Density-matrix conditions for a 10-site piece of the triangular lattice in the Hubbard model

The sites, with one orbital each, lie on a triangular grid:

   1       2
 3   4   5   6
   7   8
     9  10

The 16 nearest-neighbour bonds are 3–4–5–6, 7–8–9–10, 1–3, 1–4, 2–5, 2–6, 3–7, 4–7, 4–8, 5–8, 7–9 and 8–10. The Hamiltonian is H = −t Σ hᵢⱼ + Σ εᵢnᵢ + U Σ nᵢ↑nᵢ↓, where hᵢⱼ = Σσ (c†ᵢσ cⱼσ + h.c.) hops along a bond. Here t = 1 and U = 4, so energies are in units of t. The site energy εᵢ is 3 on sites 4 and 8, and 0 elsewhere.

We bound E₀, the lowest energy of this finite lattice model with 10 electrons and any spin, by minimizing ⟨H⟩ under conditions that every two-electron density matrix obeys. The dual solutions are verified in interval arithmetic.

Bounds are rounded outwards (lower ones down, upper ones up, after a tiny safety margin that can shift even round values). Gaps, gains and their percentages come from the printed numbers.

The one-electron levels are −2.789, −1.951, −1.372, 0, 0.568, 1 (twice), 1.659, 3.513 and 4.372, so 10 free electrons close a shell below a gap of 0.432. The best determinant found, which breaks spin symmetry with |n↑ − n↓| up to 0.82, gives E₀ ≤ −1.227 and a Lanczos vector of spin 0 over 63,504 determinants gives E₀ ≤ −2.432, a correlation energy of 1.205.

Averaged over spin rotations and the four permutations of the sites that preserve H, the one- and two-electron density matrices have 1001 distinct entries, which fix ⟨H⟩ and are tied by ⟨Σnᵢ⟩ = 10 and ⟨c†c(Σnᵢ − 10)⟩ = 0. Condition D asks for ⟨A†A⟩ ≥ 0 for every combination A of products cc, which gives blocks of 55 singlet and 45 triplet pairs. Alone, it lets all 45 electron pairs take the ground state of two electrons with the one-body terms divided by 9. That energy is at least −0.5580 for a singlet and −0.5267 for a triplet, so E₀ ≥ 45×(−0.5580) = −25.1100. This puts 8.51 electrons in one orbital.

Q does the same for c†c†, and G for c†c less a constant, with 100 charge and 100 spin operators. T1 and T2 ask for ⟨A†A + AA†⟩ ≥ 0 with A made of ccc or of c†cc, in which three-electron terms cancel; T2 has 1000 spin-½ and 450 spin-3/2 operators. Symmetry splits the blocks further.

conditions | largest block | seconds | E₀ ≥ | gap/correlation energy
DQ | 28 | 0.9 | −4.822 | 198%
DG | 46 | 1.7 | −3.350 | 76%
DQG | 46 | 2.1 | −3.017 | 49%
DQG + T1 | 130 | 7.0 | −2.725 | 24%
DQG + T2 terms within a bond | 54 | 1.9 | −3.017 | 49%
DQG + T2 terms on any two sites | 126 | 2.9 | −2.907 | 39%
DQG + T1 + T2 | 396 | 92 | −2.564 | 11%

The optima found violate the missing conditions by these lowest eigenvalues, for A with a unit vector of coefficients over distinct products of spin orbitals.

optimum | Q (singlet, triplet) | G (charge, spin) | T1 (spin ½, 3/2) | T2 (spin ½, 3/2)
D | −3.8, −3.8 | −11, −34 | −3.9, −3.9 | −34, −34
DQ | imposed | −0.41, −0.44 | −0.13, −0.098 | −0.59, −0.49
DG | −0.15, −0.026 | imposed | −0.16, −0.031 | −0.19, −0.051
DQG | imposed | imposed | −0.049, −0.020 | −0.080, −0.044
DQG + T1 | imposed | imposed | imposed | −0.020, −0.025

A most violated T2 operator at the DQG optimum has 0.3%, 61.4% and 38.3% of its weight on one, two and three sites. Of the 0.453 that T1 and T2 gain together, T1 alone brings 64% and T2 within bonds 0%. Taking one block out of DQG lowers its unrounded bound by 0.364 for G's spin block, 0.284 for Q's singlets, 0.206 for D's singlets, 0.066 for G's charge block, 0.013 for Q's triplets and 0.003 for D's triplets. Some of the uncertified optimal moments compare with the symmetry-averaged trial state's as follows.

moment | DQ | DQG | all five | trial state
⟨n₁⟩ | 1.107 | 1.117 | 1.134 | 1.137
⟨n₂⟩ | 0.995 | 1.046 | 1.006 | 0.985
⟨n₃⟩ | 1.056 | 1.066 | 1.077 | 1.081
⟨n₄⟩ | 0.717 | 0.622 | 0.590 | 0.579
⟨n₅⟩ | 1.117 | 1.162 | 1.203 | 1.228
⟨n₁↑n₁↓⟩ | 0.130 | 0.161 | 0.188 | 0.196
⟨n₂↑n₂↓⟩ | 0.054 | 0.105 | 0.088 | 0.075
⟨n₃↑n₃↓⟩ | 0.105 | 0.153 | 0.182 | 0.195
⟨n₄↑n₄↓⟩ | 0.009 | 0.024 | 0.037 | 0.044
⟨n₅↑n₅↓⟩ | 0.146 | 0.224 | 0.270 | 0.295
⟨h₁₃⟩ | 1.142 | 0.981 | 1.050 | 1.112
⟨h₁₄⟩ | 0.641 | 0.642 | 0.596 | 0.567
⟨h₂₅⟩ | 0.426 | 0.540 | 0.433 | 0.364
⟨h₂₆⟩ | 1.513 | 1.020 | 1.180 | 1.283
⟨h₃₄⟩ | 0.644 | 0.661 | 0.665 | 0.649
⟨S₁·S₃⟩ | −0.615 | −0.256 | −0.277 | −0.302
⟨S₁·S₄⟩ | −0.172 | −0.095 | −0.065 | −0.047
⟨S₂·S₅⟩ | −0.094 | −0.069 | −0.029 | −0.012
⟨S₂·S₆⟩ | −1.139 | −0.384 | −0.509 | −0.596
natural occupation 4 | 1.796 | 1.655 | 1.710 | 1.754
natural occupation 5 | 1.746 | 1.438 | 1.536 | 1.622
natural occupation 6 | 0.239 | 0.537 | 0.416 | 0.343
natural occupation 7 | 0.196 | 0.357 | 0.329 | 0.277

As U varies, the first three rungs give these lower bounds.

U | best determinant | trial spin | E₀ ≤ | DQ | DG | DQG | last gap/correlation energy
−4 | −24.796 | 0 | −25.588 | −174.001 | −25.954 | −25.727 | 18%
1 | −8.269 | 0 | −8.432 | −8.788 | −8.498 | −8.457 | 15%
2 | −5.656 | 0 | −6.144 | −7.122 | −6.408 | −6.268 | 25%
4 | −1.227 | 0 | −2.432 | −4.822 | −3.350 | −3.017 | 49%
8 | 2.998 | 0 | 1.990 | −2.358 | 0.180 | 0.529 | 145%
16 | 4.501 | 0 | 3.963 | −0.130 | 2.901 | 3.040 | 172%